Two protons and five neutrons in the 0g9/2 shell with an attraction in J = 2 pairs alone: bounds on the lowest I = 5/2, T = 3/2 level

Two protons and five neutrons occupy one j = 9/2 orbit, a finite basis of 20 states. In MeV,
H = −n₂,
where n_J counts the pairs of angular momentum J = 0, …, 9 (isospin 1 for even J, 0 for odd). The lowest level thus has as many J = 2 pairs as its quantum numbers permit. Bound E, the lowest of the 35 levels with total spin I = 5/2 and isospin T = 3/2.

Bounds are rounded outwards (lower ones down, upper ones up), and the certificate's collected terms down. Gaps and percentages come from the printed numbers.

⟨H⟩ depends only on the mean n_J ≥ 0, so minimizing it under any conditions that every state obeys bounds E from below. There are 7·6/2 = 21 pairs, so E ≥ 21·(−1) = −21. Written as a sum over pairs, T² fixes Y = n₀ + n₂ + n₄ + n₆ + n₈ at T(T + 1)/2 + 3·7·5/8 = 15. Likewise I² fixes X = 2 n₁ + 6 n₂ + 12 n₃ + 20 n₄ + 30 n₅ + 42 n₆ + 56 n₇ + 72 n₈ + 90 n₉ at I(I + 1) + 7·5·j(j + 1) = 35/4 + 3465/4 = 875. These sum rules give −11.29, at n₂ = 745/66, n₈ = 245/66 and n₉ = 6.

The square of the rank-k multipole operator (k = 2, …, 9) can't be negative. Recoupled into pairs, it is G_k = 7 + 2 Σ R_k(J) n_J ≥ 0, with R_k(J) = −10(−1)^J{9/2 9/2 J; 9/2 9/2 k} (a 6j symbol). The isovector one (k ≥ 1) is G′_k = 21 + 2 (Σ_(J even) − 3 Σ_(J odd)) R_k(J) n_J ≥ 0. The SO(5) quasi-spin Casimir gives n₀ = [(7 − v)(19 − v)/4 + t(t + 1) − 15/4]/10 at seniority v and reduced isospin t. State counting allows (v, t) = (3, 3/2), (3, 1/2), (5, 5/2), (5, 3/2), (5, 1/2) and (7, 3/2), with n₀ = 8/5, 13/10, 6/5, 7/10, 2/5 and 0, so n₀ ≤ 8/5.

Of these 18 inequalities the minimum violates five. Each step imposes the violated one that raises the bound most. Only the closest runners-up are named, and bounds come from the unrounded minima.
1. G′₁ = 21 − (198 n₀ − 570 n₁ + 174 n₂ − 450 n₃ + 118 n₄ − 234 n₅ + 30 n₆ + 78 n₇ − 90 n₈ + 486 n₉)/99 is −24.9 there. Imposing G′₁ ≥ 0 gives E ≥ −8.96, at n₁ ≈ 1.75, n₂ ≈ 8.95, n₈ ≈ 6.05 and n₉ ≈ 4.25. In its place, G₉ (which was −5.3) would give −9.00, G₆ (which was −4.5) would give −9.69 and G₃ (which was −0.98) would give −10.93.
2. G₃ = 7 − (6006 n₀ + 4550 n₁ + 2093 n₂ − 555 n₃ − 2429 n₄ − 2709 n₅ − 1120 n₆ + 1568 n₇ + 2940 n₈ − 1764 n₉)/3003 is −5.32 there. Imposing G₃ ≥ 0 gives E ≥ −8.65, at n₂ ≈ 8.64, n₅ ≈ 2.57, n₆ ≈ 0.676, n₈ ≈ 5.68 and n₉ ≈ 3.43. In its place, G₆ (which was −2.1) would give −8.92.
3. G₉ = 7 − (92378 n₀ − 75582 n₁ + 50388 n₂ − 27132 n₃ + 11628 n₄ − 3876 n₅ + 969 n₆ − 171 n₇ + 19 n₈ − n₉)/46189 is −2.23 there. Imposing G₉ ≥ 0 gives E ≥ −7.80, at n₁ ≈ 0.889, n₂ ≈ 7.80, n₅ ≈ 1.27, n₆ ≈ 2.54, n₈ ≈ 4.66 and n₉ ≈ 3.85. In its place, G₆ (which was −2.3) would give −8.08.
4. G₆ = 7 + (858 n₀ + 130 n₁ − 416 n₂ − 160 n₃ + 328 n₄ + 104 n₅ − 365 n₆ + 247 n₇ − 75 n₈ + 9 n₉)/429 is −2.88 there. Imposing G₆ ≥ 0 gives E ≥ −7.50, at n₁ ≈ 0.889, n₂ ≈ 7.50, n₄ ≈ 1.46, n₅ ≈ 1.27, n₆ ≈ 0.667, n₈ ≈ 5.37 and n₉ ≈ 3.85.
Now all 18 hold. For a certificate, subtract the conditions with rounded multipliers, collect terms, and give all 21 pairs the lowest coefficient:
H ≥ H − 0.03676 G′₁ − 0.2396 G₃ − 0.409 G₉ − 0.1048 G₆ − 0.3023 (Y − 15) − 0.006671 (X − 875)
≥ 4.3258 + 0.8588 n₀ − 0.5630 n₁ − 0.5630 n₂ − 0.4926 n₃ − 0.5629 n₄ − 0.5629 n₅ − 0.5630 n₆ − 0.2814 n₇ − 0.5630 n₈ − 0.5629 n₉
≥ 4.3258 − 21·0.5630 ≥ −7.50.
Leaving out one group at a time, the linear program falls to −8.92 without the odd-rank G_k, to −7.80 without the even-rank G_k and to −7.78 without the G′_k, and can spare seniority.

Trial states in this sector bound E from above. One of greatest G₂, with n_J ≈ 0.80, 0.63, 3.82, 1.31, 3.25, 0.52, 2.23, 0.32, 4.90, 3.22, gives E ≤ −3.82. The best I = 5/2, T = 3/2 vector in 665 determinants (40 ms), with n_J ≈ 0.15, 0.43, 4.55, 1.00, 2.75, 0.98, 2.58, 1.17, 4.98, 2.42, gives E ≤ −4.54. The best vector's excess of 2.96 MeV over −7.50 comes from the certificate's terms (multiplier times value in the unrounded state), led by 0.409·2.37 for G₉ (33%), 0.2396·3.07 for G₃ (25%), 0.03676·9.69 for G′₁ (12%), 0.2816·1.17 for n₇ (11%) and 0.1048·2.64 for G₆ (9%).

For O of the form a†a†a† (T1) or a†a†a (T2), the three-body terms of O†O + OO† ≥ 0 cancel, which leaves 49 matrix conditions on the n_J, of size ≤ 10. Step 4 violates 16, above all T2 at rank 15/2 and isospin 1/2. That one implies 10 n₀ + 36 n₁ − 56 n₂ + 17 n₃ + 76 n₄ + 31 n₅ − 10 n₆ + 29 n₇ − n₈ + 23 n₉ ≥ 0, where step 4 has −161, and this cut alone gives −6.69. With all 49, a minimum (uncertified) has n_J ≈ 0.07, 0.74, 5.55, 0.62, 2.49, 1.11, 1.69, 0.37, 5.19, 3.15.
conditions | E ≥ | gap | time
sum rules | −11.29 | 235% | <1 ms
linear program | −7.50 | 103% | 3 ms
+ T1 | −7.50 | 103% | 30 ms
+ T2 | −5.55 | 35% | 90 ms
Gaps to the upper bound are shares of the 2.87 MeV of binding below −1.67, the mean energy of all T = 3/2 states. So −5.55 ≤ E ≤ −4.54 MeV, with the lower bound from the T2 row, whose own certificate isn't printed.

For 7 nucleons and I = 5/2, each isospin has its own value of Y, and so its own two lower bounds and upper bound:
T | levels | linear program | + T1, T2 | E ≤
1/2 | 45 | −7.90 | −5.89 | −4.75
3/2 | 35 | −7.50 | −5.55 | −4.54
5/2 | 10 | −6.43 | −4.99 | −3.44
7/2 | 1 | −4.36 | −3.93 | −2.83
The best trial state has T = 1/2, but these figures don't exclude T = 3/2 or 5/2 as the lowest.